Contact forces on a line: energy bounds for ABCD with masses 2 : 1 : 2 : 1

Particles on a continuous line, at zero total momentum, have H = Σpᵢ²/2mᵢ − Σgᵢⱼ δ(xᵢ − xⱼ), with ħ = 1, masses m_A = 2, m_B = 1, m_C = 2 and m_D = 1, and couplings g_AB = 2, g_AC = 2, g_AD = 2, g_BC = 1, g_BD = 1 and g_CD = 3. Bound the bottom E of the spectrum of ABCD, and test its stability.

Bounds given as decimals are rounded outwards (lower ones down, upper ones up), and decimal values of ε down. Percentages come from the printed numbers.

Pairs. If the kinetic energy is shared out as Σaᵢⱼpᵢⱼ², with pᵢⱼ conjugate to xᵢ − xⱼ, each attractive pair contributes at least −g²/4a. With μ the reduced mass, the naive a = 1/(6μ) drops the pairs' overall motion, and Hall and Post's a = (mᵢ + mⱼ)/(2μΣm) does not. Their optimized version also mixes spectators' momenta into each pᵢⱼ (particles are numbered alphabetically). Percentages are gaps to the best upper bound, relative to its size.
The attractive pairs AB, AC, AD, BC, BD and CD get a = (1/4, 1/6, 1/4, 1/4, 1/3, 1/4) and E ≥ −4 − 6 − 4 − 1 − 3/4 − 9 = −99/4 (98%), or a = (3/8, 1/3, 3/8, 3/8, 1/3, 3/8) and E ≥ −8/3 − 3 − 8/3 − 2/3 − 3/4 − 6 = −63/4 (26%). With p₁₂ = (p₁ − p₂)/2 + (21/82)(p₃ + p₄), p₁₃ = (p₁ − p₃)/2 + (1/22)p₂ − (3/44)p₄, p₁₄ = (p₁ − p₄)/2 + (9/58)p₂ + (2/29)p₃, p₂₃ = (p₂ − p₃)/2 − (19/86)p₁ − (12/43)p₄, p₂₄ = (p₂ − p₄)/2 − (3/25)p₁ − (17/100)p₃ and p₃₄ = (p₃ − p₄)/2 + (7/52)(p₁ + p₂), the shares can be a = (0.4302, 0.3153, 0.3730, 0.2307, 0.2348, 0.5336), rounded down, and E ≥ −14.55 (16%).

Orderings. Cut space into the orderings of the particles, and split each contact's g into shares y and y′ for the two orderings that meet there. In one ordering, give the particles numbers u that step up by y from left to right. Completing the squares |∂ᵢΨ + 2mᵢuᵢΨ|², with Σmu shifted to 0, absorbs those shares and leaves the energy ε = −2[Σmu² − (Σmu)²/Σm], so E ≥ min ε. One choice is y = g/2. Another is Barta's, 2mᵢuᵢ = −∂ᵢ ln ψ for ψ = exp(−Σκᵢⱼ|xᵢ − xⱼ|) with κ = μg, and then ε is ψ's local energy. Mirror images are counted together.
Here κ = 4/3 (AB), 2 (AC), 4/3 (AD), 2/3 (BC), 1/2 (BD) and 2 (CD).
ordering | ε for y = g/2 | 2mu from ψ | its ε
ABCD | −38/3 | −14/3, 1/6, 2/3, 23/6 | −155/12
ABDC | −221/12 | −14/3, 1/6, −1/6, 14/3 | −131/12
ACBD | −77/12 | −14/3, −2/3, 3/2, 23/6 | −505/36
ACDB | −63/4 | −14/3, −2/3, 17/6, 5/2 | −457/36
ADBC | −101/12 | −14/3, −7/6, 7/6, 14/3 | −49/4
ADCB | −18 | −14/3, −7/6, 10/3, 5/2 | −433/36
BACD | −173/12 | −5/2, −2, 2/3, 23/6 | −139/12
BADC | −62/3 | −5/2, −2, −1/6, 14/3 | −115/12
BCAD | −101/12 | −5/2, −10/3, 2, 23/6 | −57/4
BDAC | −125/12 | −5/2, −17/6, 2/3, 14/3 | −457/36
CABD | −125/12 | −14/3, −2/3, 3/2, 23/6 | −505/36
CBAD | −10 | −14/3, −7/6, 2, 23/6 | −521/36
Halving is limited by BADC, where u = (0, 1, 2, 7/2) and E ≥ −2[61/2 − 11²/6] = −62/3 (65%). Barta's choice is limited by CBAD, and gives E ≥ −521/36 (16%).

Best shares. Maximizing min ε, with y + y′ ≥ g at each contact, is a convex problem, whose solution is rounded here. The last column compares its multipliers with the orderings' probabilities in the best one-term trial state, each rounded so that they add up to 1.
ordering | y | ε | probability
ABCD | 1.184, 0.2, 1.639 | −12.53 | 0.075 / 0.075
ABDC | 1.172, −0.033, 1.361 | −12.53 | 0.055 / 0.058
ACBD | 1.024, 0.8, 1.095 | −12.52 | 0.070 / 0.067
ACDB | 0.945, 1.581, −0.095 | −12.53 | 0.097 / 0.095
ADBC | 0.752, 1.033, 0.606 | −12.52 | 0.047 / 0.047
ADCB | 0.644, 1.419, 0.394 | −12.52 | 0.087 / 0.087
BACD | 0.816, 0.807, 1.655 | −12.52 | 0.129 / 0.136
BADC | 0.828, 0.577, 1.345 | −12.52 | 0.093 / 0.105
BCAD | 0.478, 1.193, 1.356 | −12.53 | 0.117 / 0.111
BDAC | 0.028, 1.423, 1.055 | −12.52 | 0.094 / 0.093
CABD | 0.976, 0.931, 0.972 | −12.53 | 0.071 / 0.066
CBAD | 0.522, 1.069, 1.248 | −12.52 | 0.065 / 0.060
So E ≥ −12.53, and with six decimals in y, E ≥ −12.520 (0.18%, 0.1 s).

Upper bounds. The state exp(−Σ c × gap between neighbours) is continuous if each rate c depends only on the two groups that the gap separates, and an ordering then has weight Π1/c, as does its mirror image.
Barta's ψ has c = 14/3 (A|BCD), 5/2 (B|ACD), 14/3 (C|ABD), 23/6 (D|ABC), 9/2 (AB|CD), 16/3 (AC|BD) and 35/6 (AD|BC), and the weighted mean of its ε gives E ≤ −12.45. Rates (4.7, 2.6, 4.8, 3.7, 4.7, 5.3, 5.8) give −12.480, and a sum of six such terms gives −12.497 (7.4 s).

Result. The same method bounds the fragments, whose energies are the break-up thresholds. For the whole cluster, −12.520 ≤ E ≤ −12.497. The thresholds obey E(ACD) ≥ −8.374, E(ABC) ≥ −4.576, E(CD) + E(AB) ≥ −4.334 and E(BCD) ≥ −4.131, and the rest are no lower than the last, so ABCD is stable by at least 4.1.